Casimir inequalities for a spin-(½, 3/2, ½) Heisenberg strip with three sites, three triangles and four squares per cell

Each cell n ∈ ℤ has spins aₙ, bₙ and cₙ of lengths ½, 3/2 and ½ (ħ = 1), and

H = Σₙ [2 (aₙ·bₙ + bₙ·cₙ + aₙ·aₙ₊₁ + cₙ·cₙ₊₁ + bₙ·aₙ₊₁ + cₙ·bₙ₊₁) + aₙ·cₙ].

Bound the ground-state energy per cell, e, in exact rationals by adding angular momenta.

Bounds and percentage ranges are rounded outwards (lower ends down, upper ends up), but a fraction's decimal after ≈ is rounded to the nearest. The gap and percentages come from the printed bounds.

Averaged over n, let x = ⟨aₙ·bₙ + bₙ·cₙ⟩/2, y = ⟨aₙ·cₙ⟩, z = ⟨aₙ·aₙ₊₁ + cₙ·cₙ₊₁⟩/2 and u = ⟨bₙ·aₙ₊₁ + cₙ·bₙ₊₁⟩/2, so that e = 4x + y + 4z + 4u. A block here is two groups of spins, with one coupling inside each and one between them. The pairs in a group of total length A add up to [A(A + 1) − Σs(s + 1)]/2, and groups of lengths A ≥ B have a scalar product in [−B(A + 1), AB]. A block's lowest level, averaged over its images under the lattice's symmetries, is a linear inequality on the means, and a linear program combines these.

Single bonds give x ≥ −5/4, y ≥ −3/4, z ≥ −3/4 and u ≥ −5/4, so e ≥ −5 − 3/4 − 3 − 5 = −55/4 = −13.75.

Blocks of three spins:
- With a₁ + c₁ of length 0 or 1, 2 b₁·(a₁ + c₁) + 5 a₁·c₁ is at least 0 − 15/4 = −15/4 or −5 + 5/4 = −15/4, so 4x + 5y ≥ −15/4 (the last optimum had −35/4).
- With a₁ + a₂ of length 0 or 1, 2 b₁·(a₁ + a₂) + 5 a₁·a₂ is at least 0 − 15/4 = −15/4 or −5 + 5/4 = −15/4, so 2x + 5z + 2u ≥ −15/4 (was −35/4).
- With a₁ + b₁ of length 1 or 2, 4 a₂·(a₁ + b₁) + a₁·b₁ is at least −4 − 5/4 = −21/4 or −6 + 3/4 = −21/4, so x + 4z + 4u ≥ −21/4 (was −37/4).
- c₁·(b₁ + b₂) ≥ −½×(3 + 1), so x + u ≥ −2 (was −5/2).
Then e = (1/5)(4x + 5y) + (44/75)(2x + 5z + 2u) + (4/15)(x + 4z + 4u) + (44/25)(x + u) ≥ −3/4 − 11/5 − 7/5 − 88/25 = −787/100 = −7.87. An optimal point is x = −17/20, y = −7/100, z = 1/20, u = −23/20. Such blocks of four, five or six gain nothing in x, y, z and u alone.

Bring in the uncoupled p = ⟨bₙ·bₙ₊₁⟩ and q = ⟨bₙ·aₙ₊₂ + cₙ·bₙ₊₂⟩/2, which must cancel in the end:
- With b₁ + b₂ + a₃ of length ½, 3/2, 5/2 or 7/2, 7 a₂·(b₁ + b₂ + a₃) + b₁·b₂ + b₁·a₃ + b₂·a₃ is at least −21/4 − 15/4 = −9, −35/4 − 9/4 = −11, −49/4 + 1/4 = −12 or −63/4 + 15/4 = −12, so 7x + 7z + 8u + p + q ≥ −12.
- With b₂ + a₃ of length 1 or 2, −4 b₁·(b₂ + a₃) + 3 b₂·a₃ is at least −6 − 15/4 = −39/4 or −12 + 9/4 = −39/4, so 3u − 4p − 4q ≥ −39/4.
Then e = (1/5)(4x + 5y) + (44/195)(2x + 5z + 2u) + (8/195)(x + 4z + 4u) + (176/455)(7x + 7z + 8u + p + q) + (44/455)(3u − 4p − 4q) ≥ −3/4 − 11/13 − 14/65 − 2112/455 − 33/35 = −1923/260 ≈ −7.3962. An optimal point is x = −33/52, y = −63/260, z = −3/52, u = −57/52, p = 81/52, q = 3/52.

Bring in the uncoupled r = ⟨aₙ·bₙ₊₁ + bₙ·cₙ₊₁⟩/2 and t = ⟨aₙ·aₙ₊₂ + cₙ·cₙ₊₂⟩/2, which must cancel in the end:
- With a₁ + b₁ + b₂ of length ½, 3/2, 5/2 or 7/2, 7 c₁·(a₁ + b₁ + b₂) + a₁·b₁ + a₁·b₂ + b₁·b₂ is at least −21/4 − 15/4 = −9, −35/4 − 9/4 = −11, −49/4 + 1/4 = −12 or −63/4 + 15/4 = −12, so 8x + 7y + 7u + p + r ≥ −12.
- With a₁ + b₁ + b₂ + a₃ of length 0, 1, 2, 3 or 4, 6 a₂·(a₁ + b₁ + b₂ + a₃) + a₁·b₁ + a₁·b₂ + a₁·a₃ + b₁·b₂ + b₁·a₃ + b₂·a₃ is at least −9/2, −19/2, −21/2, −21/2 or −19/2, so 7x + 12z + 7u + p + q + r + t ≥ −21/2.
- With a₁ + b₁ and b₂ + a₃ of lengths (1, 1), (1, 2), (2, 1) or (2, 2), −2 (a₁ + b₁)·(b₂ + a₃) + a₁·b₁ + 2 b₂·a₃ is at least −2 − 5/4 − 5/2 = −23/4, −4 − 5/4 + 3/2 = −15/4, −4 + 3/4 − 5/2 = −23/4 or −8 + 3/4 + 3/2 = −23/4, so x + 2u − 2p − 2q − 2r − 2t ≥ −23/4.
- With a₁ + b₁ and b₂ + a₃ of lengths (1, 1), (1, 2), (2, 1) or (2, 2), −2 (a₁ + b₁)·(b₂ + a₃) + 2 a₁·b₁ + b₂·a₃ is at least −2 − 5/2 − 5/4 = −23/4, −4 − 5/2 + 3/4 = −23/4, −4 + 3/2 − 5/4 = −15/4 or −8 + 3/2 + 3/4 = −23/4, so 2x + u − 2p − 2q − 2r − 2t ≥ −23/4.
- With a₁ + b₁ of length 1 or 2, −4 b₂·(a₁ + b₁) + 3 a₁·b₁ is at least −6 − 15/4 = −39/4 or −12 + 9/4 = −39/4, so 3x − 4p − 4r ≥ −39/4.
Then e = (1/7)(8x + 7y + 7u + p + r) + (2/23)(7x + 7z + 8u + p + q) + (13/46)(7x + 12z + 7u + p + q + r + t) + (11/92)(x + 2u − 2p − 2q − 2r − 2t) + (1/46)(2x + u − 2p − 2q − 2r − 2t) + (1/28)(3x − 4p − 4r) + (1/46)(3u − 4p − 4q) ≥ −12/7 − 24/23 − 273/92 − 11/16 − 1/8 − 39/112 − 39/184 = −653/92 ≈ −7.0978. An optimal point is x = −91/92, y = 15/92, z = 15/92, u = −91/92, p = 195/92, q = −39/92, r = −39/92, t = 11/92.

All two-group blocks of up to six among seven consecutive spins (ordered a₁, b₁, c₁, a₂, …), with 12 unknowns, give e ≥ −7.0959 from 11 inequalities, a separate certificate that is not printed. The uncoupled p, q, r and t were picked with hindsight, by trying subsets of the means in this program's certificate.

From above, take products of blocks in which two groups at full length are coupled to their least total spin. The projection theorem gives the moments, and a bond between blocks has their product. Periods of 1, 2 and 3 cells were searched.
- Single spins, repeated every cell: point a₁, c₁ up and b₁ down. Then x = −3/4, y = 1/4, z = 1/4 and u = −3/4, so e ≤ −19/4 = −4.75.
- Pairs, repeated every two cells: couple b₁ with a₁ to total spin 1, pointing up, so that ⟨a₁·b₁⟩ = −5/4, ⟨bᶻ₁⟩ = 5/4 and ⟨aᶻ₁⟩ = −1/4; likewise b₂ with c₂, pointing up; point c₁, a₂ down. Then x = (−2×5/4 − 2×5/8)/4 = −15/16, y = 1/8, z = 1/8 and u = (−2×5/8 − 2×5/16)/4 = −15/32, so e ≤ −5.
- Up to four spins, repeated every two cells: couple b₁ + b₂ (spin 3) with c₁ + a₂ (spin 1) to total spin 2, pointing down, so that, for example, ⟨b₁·c₁⟩ = −1, ⟨bᶻ₁⟩ = −4/3 and ⟨cᶻ₁⟩ = 1/3; point a₁, c₂ up. Then x = (−2×2/3 − 2×1)/4 = −5/6, y = 1/6, z = 1/6 and u = (−2×1 − 2×2/3)/4 = −5/6, so e ≤ −35/6 ≈ −5.8333.

Numerically, locally translation-invariant density matrices on 9 spins certify e ≥ −6.814 (2 s for the best cluster tried), and a matrix-product state of bond dimension 32 certifies e ≤ −6.800 (0.7 s). The gap between the rational bounds −7.0959 (from all two-group blocks) and −35/6 is 1.26, about 19% of |e| ≈ 6.800. By the numerical bounds, the rational lower bound's own error is 22 to 24% of that gap.

The matrix-product state has x = −0.919, y = 0.151, z = 0.162, u = −0.981, p = 1.720, q = −0.391, r = −0.355 and t = 0.087 (uncertified). Its excess over −653/92 is the sum of each inequality's slack times its multiplier:

inequality | slack | multiplier | product
8x + 7y + 7u + p + r ≥ −12 | 0.203 | 1/7 | 0.029
7x + 7z + 8u + p + q ≥ −12 | 0.182 | 2/23 | 0.016
7x + 12z + 7u + p + q + r + t ≥ −21/2 | 0.205 | 13/46 | 0.058
x + 2u − 2p − 2q − 2r − 2t ≥ −23/4 | 0.747 | 11/92 | 0.089
2x + u − 2p − 2q − 2r − 2t ≥ −23/4 | 0.809 | 1/46 | 0.018
3x − 4p − 4r ≥ −39/4 | 1.533 | 1/28 | 0.055
3u − 4p − 4q ≥ −39/4 | 1.491 | 1/46 | 0.032

These products, from the rounded means, add up to 0.297.

With coupling J on the x, z and u bonds, e = 2Jx + y + 2Jz + 2Ju. Keep to coupled pairs. Other blocks then matter too:
- a₁·(c₁ + a₂) ≥ −½×(1 + 1), so y + z ≥ −1.
- c₁·(a₁ + b₂) ≥ −½×(2 + 1), so y + u ≥ −3/2.
- a₂·(a₁ + b₁ + c₂) ≥ −½×(5/2 + 1), so y + z + u ≥ −7/4.

J | optimal x, y, z, u | e ≥
0 to 2/9 | 0, −3/4, −1/4, −3/4 | −3/4 − 2J
2/9 to 10/27 | −5/18, −19/36, −1/4, −35/36 | −19/36 − 3J
10/27 to 8/15 | −15/44, −21/44, −9/44, −45/44 | −21/44 − (69/22)J
8/15 to 4 | −17/20, −7/100, 1/20, −23/20 | −7/100 − (39/10)J